One electron in He₂H₃⁶⁺, with neighbouring nuclei 0.5 bohr apart

Nuclei of charges 2, 2, 1, 1 and 1 are fixed at the two apices and then the waist of a triangular bipyramid with all edges 0.5 bohr. In atomic units and in the continuum, an electron has h = −∇²/2 − Σ Zₖ/rₖ. Bound its lowest level E.

Final and intermediate bounds are rounded outwards (lower ones down, upper ones up), with their coefficients and those of P rounded in the safe direction and distances between nuclei down. Gaps come from the printed bounds.

1. The united atom. With kinetic shares 2/7, 2/7, 1/7, 1/7, 1/7, h is an average of atoms of charge 7, so E ≥ −7²/2 = −24.5.

2. One function on each nucleus. With K = (κ² − ∇²)/2, each 1/rₖ is K/κ on e^(−κrₖ) and at most K/(2κ) on its K-orthogonal complement (Coulomb Sturmians). In K's inner product their normalized overlap is S = (1 + κd)e^(−κd) at distance d. So h's nth level is at least −κ²/2 if Σ Zₖ + λₙ ≤ 2κ, where λₙ is the nth largest eigenvalue of SₖₗZₗ.
At κ = 4.97, S is at most 0.2904 (d = 0.5) and 0.0875 (d = 0.5√(8/3)), and λ₁ is at most the largest row sum with the weights 1, 1, 0.86, 0.86, 0.86:
nuclei 1 and 2: 2 + 2.58·0.2904 + 2·0.0875 ≤ 2.925
nuclei 3, 4 and 5: 1 + (5.72·0.2904)/0.86 ≤ 2.932
As 7 + 2.932 ≤ 2·4.97, E ≥ −4.97²/2 ≥ −12.36.

3. Sharing between pairs of nuclei. Take a charge 2 from each end of 1–2 and a charge 1/2 from each end of 3–4, 3–5, 4–5, and share the kinetic energy in proportion to charge. That makes h an average of diatomics h′ with charges 7/2 and 7/2. Rounding a length down only lowers the lowest level of h′ (Lieb and Simon). Let R be a diatomic's length, and r₁ and r₂ the distances to its ends. Put ξ = (r₁ + r₂)/R, η = (r₂ − r₁)/R, x = η² and ψ = (ξ + c)^σ·e^(−pξ)P(x), with σ = 7R/(2p) − 1. Then h′ψ/ψ + 2p²/R² = (GP/P − f)/(2r₁r₂), where y = 1/(ξ + c),
f = σ[2pc + σ + 1 − 2(p(c² − 1) + cσ)y + (σ − 1)(c² − 1)y²] and GP = (1 − x)(p²P − 2P′ − 4xP″) + 4xP′.
By Barta's inequality, P > 0 and GP ≥ P·max f prove that h′ is at least −2p²/R². P comes from the power series, and a polynomial is nonnegative on [0, 1] if its coefficients' running sums are.
R = 0.816, p = 1.96: σ = 5.712/3.92 − 1 ≈ 0.45714, and c = 0.9 gives f ≤ 2.279 − 0.035y + 0.048y² ≤ 2.279 for 0 < y ≤ 1/1.9. P = 1 + 0.78x + 0.17x² has GP − 2.279P = 0.0026 + 0.017228x + 0.669194x² − 0.653072x³, with running sums 0.0026, 0.019828, 0.689022, 0.03595. So h′ ≥ −2·1.96²/0.816² ≥ −11.54.
R = 0.5, p = 1.35: σ = 3.5/2.7 − 1 ≈ 0.29630, and c = 0.9 gives f ≤ 1.105 − 0.006y + 0.040y² ≤ 1.113 for 0 < y ≤ 1/1.9. P = 1 + 0.35x + 0.04x² has GP − 1.113P = 0.0095 + 0.045825x + 0.190505x² − 0.0729x³, with running sums 0.0095, 0.055325, 0.24583, 0.17293. So h′ ≥ −2·1.35²/0.5² ≥ −14.58.
Hence E ≥ −(4/7)·11.54 − (3/7)·14.58 = −899/70 ≥ −12.85.

4. A trial state. Put (3 + 3s + s²)e^(−s) at the centre of charge, with s = 5.6r. Its kinetic energy is (3/22)·5.6², and its potential is 5.6·v(s), with v = 1/s − (1/s + 148/99 + 98s/99 + 4s²/11 + 2s³/27 + 2s⁴/297)e^(−2s).
Charge 3 at distance 0.5√(1/3): s ≤ 1.6166 and v ≥ 0.42051.
Charge 4 at distance 0.5√(2/3): s ≤ 2.2862 and v ≥ 0.36336.
So E ≤ (3/22)·5.6² − 5.6·(3·0.42051 + 4·0.36336) ≤ −10.92.

Result: −12.36 ≤ E ≤ −10.92. Relative to the trial state's total binding, 10.92, the gaps are 124% (united atom), 13.2% (Sturmians) and 17.7% (pairs of nuclei). A Gaussian basis gives −11.17 (uncertified), 1.19 above the lower bound and 0.25 below the upper. The nuclei repel by 15/0.5 + 4/(0.5√(8/3)) ≥ 34.89, so the total is at least 22.53, above the −2 of separated nuclei.

Second case. Nuclei of charges 2, 2, 1, 1 and 1 are fixed at the two apices and then the waist of a triangular bipyramid with all edges 1.2 bohr.

1. The united atom. As in the last case.

2. One function on each nucleus.
At κ = 4.51, S is at most 0.0287 (d = 1.2) and 0.0015 (d = 1.2√(8/3)), and λ₁ is at most the largest row sum with the weights 1, 1, 0.12, 0.12, 0.12:
nuclei 1 and 2: 2 + 0.36·0.0287 + 2·0.0015 ≤ 2.014
nuclei 3, 4 and 5: 1 + (4.24·0.0287)/0.12 ≤ 2.015
As 7 + 2.015 ≤ 2·4.51, E ≥ −4.51²/2 ≥ −10.171.

3. Sharing between pairs of nuclei. Take a charge 2 from each end of 1–2 and a charge 1/2 from each end of 3–4, 3–5, 4–5, and share the kinetic energy in proportion to charge. That makes h an average of diatomics h′ with charges 7/2 and 7/2. Rounding a length down only lowers the lowest level of h′ (Lieb and Simon).
R = 1.95, p = 3.91: σ = 13.65/7.82 − 1 ≈ 0.74552, and c = 0.9 gives f ≤ 6.549 + 0.108y + 0.037y² ≤ 6.617 for 0 < y ≤ 1/1.9. P = 1 + 4.335x + 4.026x² + 1.638x³ + 0.383x⁴ has GP − 6.617P = 0.0011 − 0.0008815x + 0.0159351x² + 0.0013712x³ + 5.8551235x⁴ − 5.8553423x⁵, with running sums 0.0011, 0.0002185, 0.0161536, 0.0175248, 5.8726483, 0.017306. So h′ ≥ −2·3.91²/1.95² ≥ −8.042.
R = 1.2, p = 2.63: σ = 8.4/5.26 − 1 ≈ 0.59696, and c = 0.9 gives f ≤ 3.780 − 0.044y + 0.046y² ≤ 3.78 for 0 < y ≤ 1/1.9. P = 1 + 1.56x + 0.61x² + 0.11x³ has GP − 3.78P = 0.0169 + 0.016664x + 0.023145x² + 0.74575x³ − 0.760859x⁴, with running sums 0.0169, 0.033564, 0.056709, 0.802459, 0.0416. So h′ ≥ −2·2.63²/1.2² ≥ −9.607.
Hence E ≥ −(4/7)·8.042 − (3/7)·9.607 ≥ −8.713.

4. A ball around each nucleus. For any vector field F, −∇² ≥ div F − F². Take F outward, of size Z(1 − x²) with x = r/a, in disjoint balls of radius a, and zero outside. In a ball that leaves the potential −W, with W ≤ Z²(1 − x²)²/2 + 2Zx/a + Σ Zₖ/(dₖ − ax), summed over the other nuclei at distances dₖ. That sum is convex, so it lies below its chord. The resulting quartic is convex for x ≥ 0.6, and below that x² − x⁴/2 ≥ 0.82x². Outside the balls the attraction is harmonic, so it peaks on a surface, where it's below W. Hence E ≥ −max W.
Nuclei 1 and 2, a = 0.66: the chord runs from 3/1.2 + 2/1.959 ≤ 3.521 to 3/0.54 + 2/1.299 ≤ 7.096, so
W ≤ 5.521 + 9.636x − 4x² + 2x⁴ ≤ max(5.521 + 0.6·9.636 − 0.36·3.28, 13.157) = 13.157.
Nuclei 3, 4 and 5, a = 0.54: the chord runs from 6/1.2 = 5 to 6/0.66 ≤ 9.091, so
W ≤ 5.5 + 7.795x − x² + x⁴/2 ≤ max(5.5 + 0.6·7.795 − 0.36·0.82, 12.795) = 12.795.
So E ≥ −13.157.

5. A trial state. Put (3 + 3s + s²)e^(−s) at the centre of charge, with s = 3.2r. Its kinetic energy is (3/22)·3.2², and its potential is 3.2·v(s), with v = 1/s − (1/s + 148/99 + 98s/99 + 4s²/11 + 2s³/27 + 2s⁴/297)e^(−2s).
Charge 3 at distance 1.2√(1/3): s ≤ 2.2171 and v ≥ 0.36919.
Charge 4 at distance 1.2√(2/3): s ≤ 3.1354 and v ≥ 0.29733.
So E ≤ (3/22)·3.2² − 3.2·(3·0.36919 + 4·0.29733) ≤ −5.953.

Result: −8.713 ≤ E ≤ −5.953. Relative to the trial state's total binding, 5.953, the gaps are 312% (united atom), 70.9% (Sturmians), 46.4% (pairs of nuclei) and 121% (balls). A Gaussian basis gives −6.265 (uncertified). The nuclei repel by 15/1.2 + 4/(1.2√(8/3)) ≥ 14.541, so the total is at least 5.828, above the −2 of separated nuclei.

Third case. Nuclei of charges 2, 2, 1, 1 and 1 are fixed at the two apices and then the waist of a triangular bipyramid with all edges 2 bohr.

1. The united atom. As in the last case.

2. One function on each nucleus.
At κ = 4.51, S is at most 0.0013 (d = 2) and 0.0001 (d = 2√(8/3)), and λ₁ is at most the largest row sum with the weights 1, 1, 0.01, 0.01, 0.01:
nuclei 1 and 2: 2 + 0.03·0.0013 + 2·0.0001 ≤ 2.001
nuclei 3, 4 and 5: 1 + (4.02·0.0013)/0.01 ≤ 1.523
As 7 + 2.001 ≤ 2·4.51, E ≥ −4.51²/2 ≥ −10.171.

3. A ball around each nucleus.
Nuclei 1 and 2, a = 1.1: the chord runs from 3/2 + 2/3.265 ≤ 2.113 to 3/0.9 + 2/2.165 ≤ 4.258, so
W ≤ 4.113 + 5.782x − 4x² + 2x⁴ ≤ max(4.113 + 0.6·5.782 − 0.36·3.28, 7.895) = 7.895.
Nuclei 3, 4 and 5, a = 0.9: the chord runs from 6/2 = 3 to 6/1.1 ≤ 5.455, so
W ≤ 3.5 + 4.678x − x² + x⁴/2 ≤ max(3.5 + 0.6·4.678 − 0.36·0.82, 7.678) = 7.678.
So E ≥ −7.895.

4. A trial state. Put e^(−s) at nucleus 1, with s = 2r. Its kinetic energy is (1/2)·2², and its potential is 2·v(s), with v = 1/s − (1/s + 1)e^(−2s).
Charge 2 at the centre: v = 1.
Charge 3 at distance 2: s = 4 and v ≥ 0.24958.
Charge 2 at distance 2√(8/3): s ≤ 6.5320 and v ≥ 0.15309.
So E ≤ (1/2)·2² − 2·(2 + 3·0.24958 + 2·0.15309) ≤ −4.109.

Result: −7.895 ≤ E ≤ −4.109. Relative to the trial state's total binding, 4.109, the gaps are 496% (united atom), 148% (Sturmians) and 92.1% (balls). A Gaussian basis gives −4.344 (uncertified). The nuclei repel by 15/2 + 4/(2√(8/3)) ≥ 8.724, so the total is at least 0.829, above the −2 of separated nuclei.